A waveguide of width 3 with two bulges

x | 0 | 3 | 7 | 10 | 12 | 18 | 24 | 28 | 34
ceiling | 3 | 1 | 2 | 3 | 5 | 4 | 2 | 4 | 3
floor | 0 | 0 | 0 | 0 | 0 | 0 | 0 | 0 | 0

Two hard walls run straight between these heights, and level beyond them. Bound the eigenvalues λₙ of −∇² below the continuum.

Bounds are rounded outwards (lower ones down, upper ones up), and all levels with the potential V are rounded down. Gaps and percentages come from the printed numbers.

The continuum's edge is π²/9 = 1.096623. A cross-section of width w costs at least V = π²/w², so the lowest level of −f″ + Vf is a lower bound. Trial states f(x) times the local transverse ground state instead see W = V + (π²(a² + ab + b²)/3 + (a − b)²/4)/w², where a and b are the floor's and ceiling's slopes. So every level of −f″ + Wf is an upper bound (Born–Huang).

x | w | a, b | Ww²
0 to 3 | 3 to 1 | 0, −2/3 | 31π²/27 + 1/9 = 11.44
3 to 7 | 1 to 2 | 0, 1/4 | 49π²/48 + 1/64 = 10.09
7 to 10 | 2 to 3 | 0, 1/3 | 28π²/27 + 1/36 = 10.26
10 to 12 | 3 to 5 | 0, 1 | 4π²/3 + 1/4 = 13.41
12 to 18 | 5 to 4 | 0, −1/6 | 109π²/108 + 1/144 = 9.968
18 to 24 | 4 to 2 | 0, −1/3 | 28π²/27 + 1/36 = 10.26
24 to 28 | 2 to 4 | 0, 1/2 | 13π²/12 + 1/16 = 10.75
28 to 34 | 4 to 3 | 0, −1/6 | 109π²/108 + 1/144 = 9.968

At the energy edge − κ², the solution that decays on the left starts with f′/f = κ. By Sturm, a level lies lower exactly if f has a node or ends with f′/f < −κ. In unit steps, integrate with each step's least V at κ = 0.75, and with its largest W at κ = 0.68. The integration carries unrounded values.

to x | w there | least V | f′/f | largest W | f′/f
1 | 7/3 | 1.097 | 0.750 | 2.102 | 1.153
2 | 5/3 | 1.813 | 1.084 | 4.119 | 1.846
3 | 1 | 3.553 | 1.713 | 11.443 | 3.285
4 | 5/4 | 6.317 | 2.398 | 10.091 | 3.076
5 | 3/2 | 4.386 | 1.970 | 6.458 | 2.418
6 | 7/4 | 3.223 | 1.651 | 4.485 | 1.970
7 | 2 | 2.467 | 1.405 | 3.295 | 1.643
8 | 7/3 | 1.813 | 1.157 | 2.566 | 1.404
9 | 8/3 | 1.388 | 0.957 | 1.885 | 1.146
10 | 3 | 1.097 | 0.792 | 1.443 | 0.936
11 | 4 | 0.617 | 0.493 | 1.490 | 0.927
12 | 5 | 0.395 | 0.228 | 0.838 | 0.598
13 | 29/6 | 0.395 | 0.066 | 0.427 | 0.228
14 | 14/3 | 0.422 | −0.046 | 0.458 | 0.033
15 | 9/2 | 0.453 | −0.136 | 0.492 | −0.113
16 | 13/3 | 0.487 | −0.213 | 0.531 | −0.249
17 | 25/6 | 0.526 | −0.282 | 0.574 | −0.416
18 | 4 | 0.568 | −0.344 | 0.623 | −0.732
19 | 11/3 | 0.617 | −0.396 | 0.763 | −2.044
20 | 10/3 | 0.734 | −0.331 | 0.924 | node
21 | 3 | 0.888 | −0.019 | 1.140 | –
22 | 8/3 | 1.097 | 0.465 | 1.443 | –
23 | 7/3 | 1.388 | 0.833 | 1.885 | –
24 | 2 | 1.813 | 1.096 | 2.566 | –
25 | 5/2 | 1.579 | 1.031 | 2.689 | –
26 | 3 | 1.097 | 0.805 | 1.721 | –
27 | 7/2 | 0.806 | 0.606 | 1.195 | –
28 | 4 | 0.617 | 0.432 | 0.878 | –
29 | 23/6 | 0.617 | 0.361 | 0.678 | –
30 | 11/3 | 0.672 | 0.366 | 0.741 | –
31 | 7/2 | 0.734 | 0.412 | 0.814 | –
32 | 10/3 | 0.806 | 0.480 | 0.897 | –
33 | 19/6 | 0.888 | 0.558 | 0.994 | –
34 | 3 | 0.984 | 0.639 | 1.108 | –

The first ends above −0.75 with no node, so no level is below 0.5341. The second has a node, so λ₁ ≤ 0.6343. These and finer steps give these levels, where with V only the first is a bound:

step | levels with V | with W
1 | 0.5360, 0.7696, 0.7955, 1.0501, 1.0738 | 0.6250, 0.9192, 0.9346
1/4 | 0.5579, 0.8076, 0.8298, 1.096160 | 0.5979, 0.8760, 0.8821
1/32 | 0.5650, 0.8200, 0.8409 | 0.5907, 0.8646, 0.8685

Cutting off a lead 1.5 widths down with a Robin wall of coefficient κ leaves a tail that costs at least its threshold minus κ². So λₙ is at least the smaller of that and the cut region's n-th level, which finite elements bound by Lehmann–Goerisch. The same functions, with tails that decay at the rate κ, give upper bounds. Binding is the edge minus the upper bound.

n | κ | lower | upper | binding/edge | gap/binding
1 | 0.716 | 0.583774 | 0.583775 | 46.8% | 0.00019%
2 | 0.4915 | 0.854998 | 0.854999 | 22.0% | 0.00041%
3 | 0.4883 | 0.858115 | 0.858116 | 21.7% | 0.00042%

Neumann cuts at x = 0 and 34 leave level 4 at or above 1.128, so exactly three levels lie below the edge. Of the binding energies of the first three, in steps of 1/32, V gives 104%, 114% and 107%, and W gives 99%, 96% and 96%.